Local energies of the spin-(1, ½, ½) Heisenberg diamond chain

Each cell n ∈ ℤ has spins aₙ, bₙ and cₙ of lengths 1, ½ and ½ (ħ = 1), and

H = Σₙ [aₙ·bₙ + aₙ·cₙ + bₙ·aₙ₊₁ + cₙ·aₙ₊₁ + 1.5 bₙ·cₙ].

Bound the ground-state energy per cell, e, by Barta's inequality with Jastrow functions.

Bounds are rounded outwards (lower ones down, upper ones up), but a fraction's decimal after ≈ is rounded to the nearest. Gaps come from the printed bounds.

No pattern of turns by π about z, repeating every one or two cells, makes all off-diagonal elements negative. So replace each by minus its size, which gives an energy e′ ≤ e. The gaps below include e − e′. The ground state is then nonnegative, so for any ψ > 0, e′ is an average of the local energy Hψ/ψ per cell over configurations, and at least its minimum. For spins of length s and z component m, put ψ = φ Π √binomial(2s, s + m). A step from m to m ± 1 then contributes s ∓ m in place of a square root. A pattern lists the sites in the order a₁, b₁, c₁, a₂, … and repeats. In patterns, +, 0 and − are m = 1, 0 and −1.

For φ = 1 the local energy is 2.375 on +↑↑, −3.125 on +↑↓, −5.625 on +↓↓ and −1.625 on 0↑↑, and a search of all patterns finds nothing lower than −5.625.

For φ = Πₙ u^((aᶻₙ)²), lowering aᶻₙ and raising bᶻₙ multiplies φ by u^(−2aᶻₙ + 1); lowering aᶻₙ and raising cᶻₙ, by u^(−2aᶻₙ + 1); lowering bᶻₙ and raising aᶻₙ₊₁, by u^(2aᶻₙ₊₁ + 1); lowering cᶻₙ and raising aᶻₙ₊₁, by u^(2aᶻₙ₊₁ + 1); lowering bᶻₙ and raising cᶻₙ, by 1 (with the values before the move).

pattern | local energy | at u = 3/2
+↑↑ | 2.375 | 2.3750
+↑↓ | −1.125 − 2u⁻¹ | −2.4583
+↓↓ | −1.625 − 4u⁻¹ | −4.2917
0↑↑ | 0.375 − 2u | −2.6250
0↑↓ | −1.125 − 2u | −4.1250

Each piece of the local energy depends on at most three consecutive spins, so a configuration is a path through overlapping words, and the lowest is a cycle. The table shows a few, including the lowest from a search of them all, the pattern +↓↓, so e ≥ −103/24 ≈ −4.2917.

For φ = Πₙ u^((aᶻₙ)²) v^(2 (aᶻₙbᶻₙ + cᶻₙaᶻₙ₊₁)) w^(2 bᶻₙcᶻₙ), lowering aᶻₙ and raising bᶻₙ multiplies φ by u^(−2aᶻₙ + 1) v^(−2cᶻₙ₋₁ + 2aᶻₙ − 1) w^(2cᶻₙ); lowering aᶻₙ and raising cᶻₙ, by u^(−2aᶻₙ + 1) v^(−2cᶻₙ₋₁ − 2bᶻₙ + 2aᶻₙ₊₁) w^(2bᶻₙ); lowering bᶻₙ and raising aᶻₙ₊₁, by u^(2aᶻₙ₊₁ + 1) v^(−2aᶻₙ + 2cᶻₙ + 2bᶻₙ₊₁) w^(−2cᶻₙ); lowering cᶻₙ and raising aᶻₙ₊₁, by u^(2aᶻₙ₊₁ + 1) v^(−2aᶻₙ₊₁ + 2bᶻₙ₊₁ − 1) w^(−2bᶻₙ); lowering bᶻₙ and raising cᶻₙ, by v^(−2aᶻₙ + 2aᶻₙ₊₁).

pattern | local energy | at u = 16/11, v = 13/15, w = 4/5
+↑↑ | 2.375 | 2.3750
+↑↓ | −1.125 − u⁻¹w − u⁻¹v²w | −2.0881
+↓↓ | −1.625 − 2(u⁻¹v²w⁻¹ + u⁻¹v⁴w⁻¹) | −3.8856
0↑↑ | 0.375 − uw⁻¹ − uv²w⁻¹ | −2.8088
0↑↓ | −1.125 − uv⁻²w − uw | −3.8379
0↑↑0↓↓ | 0.375 − uv⁻²w⁻¹ − uw⁻¹ | −3.8638
+↑↓0↓↑+↓↓ | −19/24 − (2/3)(u⁻¹w⁻¹ + u⁻¹w + u⁻¹v²w⁻¹) − 0.5v⁻² − (1/3)(uv⁻⁴w + uw) | −3.9027

With words of five spins, the search finds no cycle below the pattern +↑↓0↓↑+↓↓, so e ≥ −3.9027.

For φ = Πₙ u^(2 (aᶻₙbᶻₙ + aᶻₙcᶻₙ + bᶻₙaᶻₙ₊₁ + cᶻₙaᶻₙ₊₁)) v^(2 bᶻₙcᶻₙ), lowering aᶻₙ and raising bᶻₙ multiplies φ by u^(−2bᶻₙ₋₁ − 2cᶻₙ₋₁ + 2aᶻₙ − 2cᶻₙ + 2aᶻₙ₊₁ − 1) v^(2cᶻₙ); lowering aᶻₙ and raising cᶻₙ, by u^(−2bᶻₙ₋₁ − 2cᶻₙ₋₁ + 2aᶻₙ − 2bᶻₙ + 2aᶻₙ₊₁ − 1) v^(2bᶻₙ); lowering bᶻₙ and raising aᶻₙ₊₁, by u^(−2aᶻₙ + 2cᶻₙ − 2aᶻₙ₊₁ + 2bᶻₙ₊₁ + 2cᶻₙ₊₁ − 1) v^(−2cᶻₙ); lowering cᶻₙ and raising aᶻₙ₊₁, by u^(−2aᶻₙ + 2bᶻₙ − 2aᶻₙ₊₁ + 2bᶻₙ₊₁ + 2cᶻₙ₊₁ − 1) v^(−2bᶻₙ); lowering bᶻₙ and raising cᶻₙ, by 1.

pattern | local energy | at u = 5/6, v = 7/9
+↑↑ | 2.375 | 2.3750
+↑↓ | −1.125 − 2u²v | −2.2052
+↓↓ | −1.625 − 4u⁶v⁻¹ | −3.3473
0↑↑ | 0.375 − 2u²v⁻¹ | −1.4107
0↑↓ | −1.125 − 2u⁻²v | −3.3650
0↑↑0↓↓ | 0.375 − 2u⁻²v⁻¹ | −3.3279
+↑↓−↑↑−↓↑+↓↓ | −1.375 − v − 2u⁴v⁻¹ | −3.3929

With words of six spins, the search finds no cycle below the pattern +↑↓−↑↑−↓↑+↓↓, so e ≥ −95/28 ≈ −3.3929.

A matrix-product state of bond dimension 32 gives e ≤ −2.427. Each row below optimizes one factor for every product of z components of its type and of even degree. Distances count places in the order above. The factors printed above were simplified, so a row of the same type can do better. A gap is the distance to −2.427 as a fraction of |e| ≈ 2.427.

products | factors | e ≥ | gap | some lowest patterns | time
one site | 1 | −4.215 | 74% | +↓↓, 0↑↓, −↑↑ | 0.01 s
pairs, distance ≤ 1 | 4 | −3.879 | 60% | +↓↓, 0↑↓, −↑↑ | 0.03 s
pairs, distance ≤ 2 | 7 | −3.375 | 39% | 0↑↓, 0↓↑, +↓↑−↑↓ | 0.07 s
pairs, distance ≤ 3 | 10 | −3.354 | 38% | +↓↓, 0↑↓, 0↓↑ | 0.07 s
pairs, distance ≤ 4 | 13 | −3.316 | 37% | +↓↓, 0↑↓, 0↓↑ | 0.5 s
degree ≤ 4, distance ≤ 2 | 10 | −3.375 | 39% | 0↑↓, 0↓↑, +↑↓−↓↑ | 0.04 s
degree ≤ 4, distance ≤ 3 | 23 | −3.293 | 36% | +↓↓, 0↑↓, 0↓↑ | 0.4 s

So local energies and that state give −3.293 ≤ e ≤ −2.427. The lower bound comes from the optimized factors of the row “degree ≤ 4, distance ≤ 3”, by a separate certificate that is not printed. For comparison, locally translation-invariant density matrices on nine spins give e ≥ −2.498 (0.7 s), a gap of 0.071, which is 12 times narrower than the 0.866 of local energies. Altogether, with those density matrices, −2.498 ≤ e ≤ −2.427.